Weighted clusters for the spin-1/2 Heisenberg model on a bond-depleted square lattice, J = (1, 1, 1, 1)

Spins 1/2 sit on an infinite square lattice with 3/10 of its bonds removed. Its 2D cell has five sites (A1, A2, B, C1, C2), and B(−1,1) is B shifted by (−1,1) cells. Each cell's seven bonds form four symmetry classes:
class 1, J₁ = 1: A1–B, A2–B(−1,1) (making three-site paths)
class 2, J₂ = 1: A1–C1, A2–C2 (making dimers)
class 3, J₃ = 1: A1–A2(1,0) (making dimers)
class 4, J₄ = 1: A1–C2, A2–C1 (making dimers)
H = Σ J Sᵢ·Sⱼ counts each bond once, with ħ = 1. Bound the ground-state energy per site, e.

Bounds are rounded outwards (lower ones down, upper ones up). Unless stated otherwise, gaps and percentages come from the printed numbers.

Let c₁, c₂, c₃, c₄ be the means of ⟨S·S⟩ over each class. Then e = 0.4 c₁ + 0.4 c₂ + 0.2 c₃ + 0.4 c₄. Adding angular momenta shows c₁ + c₂ + c₄ ≥ −5/4 on a three-arm star (A1, B, C1, C2) and c₁ + c₂ + c₃ + c₄ ≥ −3/2 on a four-arm star (A1, B, C1, C2, A2(1,0)). Multiplying by 0.2 and 0.2 and summing gives e ≥ −0.5500.

Any state bounds e from above. These repeat a unit along the given cell vectors, perhaps with commuting or disjoint gates on top, so that interval arithmetic can evaluate them on the infinite lattice.
optimized unit | repeated by | e ≤
ten unentangled spins | (1,1) (1,−1) | −0.35 + 10⁻⁶
ten spins with 14 commuting gates exp(−iθSᶻSᶻ), one a bond, in local axes | (1,1) (1,−1) | −0.4810
one 10-site cluster | (1,1) (1,−1) | −0.4787
one 16-site and one 4-site cluster joined by five 4-site gates | (2,−2) (1,1) | −0.5021

For Anderson's cluster bound, spread one cell's total couplings, 2 for c₁, 2 for c₂, 1 for c₃ and 2 for c₄, over the matching terms in a cluster, to make an operator W. Averaged over its symmetry copies, ⟨W⟩ = 5e in the ground state, so e ≥ λ/5 for its lowest eigenvalue λ. The weights can be tuned, and other terms added with weights that cancel over equivalent places, since neither changes that average. These are five of 46 clusters tried with tuned weights, each the best trade-off of bound and simplicity in its size range, except V, picked as a weaker contrast:
I, C1 with its two neighbours and four further sites: C1, A1, A2, C2, A2(1,0), B(−1,1), B
II, C1 with its two neighbours and six further sites: C1, A1, A2, C2, A2(1,0), B(−1,1), A1(−1,0), B, A1(−1,1)
III, a square with its four neighbours and two further sites: A1, C1, A2, C2, A1(−1,0), A2(1,0), B, B(−1,1), A1(−1,1), A2(1,−1)
IV, a class-2 bond with its four neighbours and seven further sites: A1, C1, A2, C2, A2(1,0), B, B(0,1), B(−1,1), C2(1,0), A1(−1,0), C1(1,0), A1(1,0), A1(0,1)
V, B with its two neighbours and ten further sites: B, A1, A2(1,−1), A1(0,−1), A2(1,0), C2, C1(1,−1), C1, C2(1,−1), A2, A1(1,−1), A1(−1,0), A2(2,−1)

The table has certified lower bounds on e, with the number of free weights in brackets. The gap is from a row's best bound to the best trial state's energy, relative to that energy's magnitude, 0.5021.
cluster | sites | bonds by class | equal weights | tuned weights | added pair terms | added four-site terms | gap | seconds
I | 7 | 2+2+1+2 | −0.5400 | −0.5316 (3) | −0.5289 (6) | −0.5289 (24) | 5.3% | <0.1
II | 9 | 3+2+2+2 | −0.5588 | −0.5258 (5) | −0.5254 (13) | −0.5254 (109) | 4.6% | 0.4
III | 10 | 4+2+2+2 | −0.5854 | −0.5254 (1) | none free | none free | 4.6% | 0.1
IV | 13 | 4+4+2+4 | −0.5634 | −0.5226 (10) | −0.5191 (34) | not run | 3.4% | 3
V | 13 | 2+4+4+4 | −0.5483 | −0.5245 (3) | −0.5199 (7) | not run | 3.5% | 1
On IV, tuned weights close 67% of the gap from −0.5634 and added pair terms 5.7%.

Number the sites of IV from 1 to 13. Each row's terms share its weight evenly.
for | terms | equal weight | mean in a ground state of that W | tuned weight
c₁ | 1–6 | 0.5 | −0.430 | 0.85
c₁ | 3–8 | 0.5 | −0.384 | 0.51
c₁ | 5–7 | 0.5 | −0.211 | 0.55
c₁ | 7–13 | 0.5 | −0.697 | 0.09
c₂ | 1–2 | 0.5 | −0.379 | 0.89
c₂ | 3–4 | 0.5 | −0.351 | 0.57
c₂ | 5–9 | 0.5 | −0.448 | 0.49
c₂ | 11–12 | 0.5 | −0.498 | 0.05
c₃ | 1–5 | 0.5 | −0.175 | 0.76
c₃ | 3–10 | 0.5 | −0.384 | 0.24
c₄ | 1–4 | 0.5 | −0.379 | 0.89
c₄ | 2–3 | 0.5 | −0.351 | 0.57
c₄ | 5–11 | 0.5 | −0.448 | 0.49
c₄ | 9–12 | 0.5 | −0.498 | 0.05
Equal weights let c₁ be −0.697 on 7–13 but −0.211 on the equivalent 5–7. Tuning gives these two terms the weights 0.090 and 0.55, and both means become −0.409 in a mixture of the tuned W's lowest states. For total Sᶻ = 1/2, 3/2, 5/2, 7/2, 9/2, W's lowest levels are −2.6126, −2.6126, −2.5324, −2.4113, −1.6316, and no other sector goes below the least of them. With these rounded weights, interval Cholesky factorization proves W ≥ −2.6126, so e ≥ −0.5226.

That optimum still tells apart operators that the lattice makes equivalent. Added terms equalize the sets (a), (b) and (c) in turn, each the best of up to four tried, using five of the 24 further free weights.
set | added terms | mean just before its turn | weight
(a) | S·S on 3–7 | 0.152 | −0.14
(a) | S·S on 6–12 | 0.210 | 0.05
(a) | S·S on 8–13 | 0.204 | 0.09
(b) | S·S on 1–7 | 0.177 | −0.24
(b) | S·S on 5–6 | 0.190 | 0.11
(b) | S·S on 8–10 | 0.235 | 0.13
(c) | S·S on 5–8 | 0.160 | −0.08
(c) | S·S on 6–10 | 0.197 | 0.08
The 14 earlier weights are now 0.74, 0.64, 0.47, 0.15, 0.84, 0.73, 0.38, 0.05, 0.61, 0.39, 0.84, 0.73, 0.38, 0.05. With this rounding, W ≥ −2.5972, so e ≥ −0.5195, a gain of 0.0031. With unrounded weights, the three steps bring 45%, 45% and 10% of the gain. The table's −0.5191 comes from a separate certificate, with all 34 free weights tuned to seven decimals.

The best lower bound is the table's entry for IV with added pair terms, whose certificate isn't printed. So −0.5191 ≤ e ≤ −0.5021, which is 0.1521 to 0.1691 below the unentangled state's −0.35. Quantum Monte Carlo on 980 sites at temperature 1/40 gives an uncertified −0.5064 ± 0.0001, 75% of the way from the lower bound to the upper.
uncertified mean | optimum of cluster IV | best trial state | difference × coefficient in e
c₁ | −0.3981 | −0.3513 | 0.0187
c₂ | −0.3920 | −0.3999 | −0.0032
c₃ | −0.2314 | −0.2086 | 0.0046
c₄ | −0.3920 | −0.3999 | −0.0032
The last column adds up to 0.0169, which differs from cluster IV's gap of 0.0170 owing to rounding.

Retuning cluster IV, without added terms, at other values of J₃ gives these bounds, beside its uncertified means:
J₃ | e ≥ | c₁ | c₂ | c₃ | c₄
0.25 | −0.4957 | −0.43 | −0.40 | −0.13 | −0.40
0.5 | −0.5029 | −0.42 | −0.40 | −0.16 | −0.40
0.75 | −0.5118 | −0.42 | −0.39 | −0.20 | −0.39
1.25 | −0.5353 | −0.40 | −0.38 | −0.27 | −0.38
1.5 | −0.5500 | −0.39 | −0.38 | −0.31 | −0.37
2 | −0.5850 | −0.37 | −0.35 | −0.39 | −0.35
Used as a trial state at another J₃, the original ground state has energy e + (0.2 c₃)(J₃ − 1), which can't be below that row's bound. Since e ≤ −0.5021, J₃ = 2 gives c₃ ≥ (−0.5850 + 0.5021)/0.2 ≥ −0.415 and J₃ = 0.25 gives c₃ ≤ (−0.4957 + 0.5021)/(−0.15) ≤ −0.042.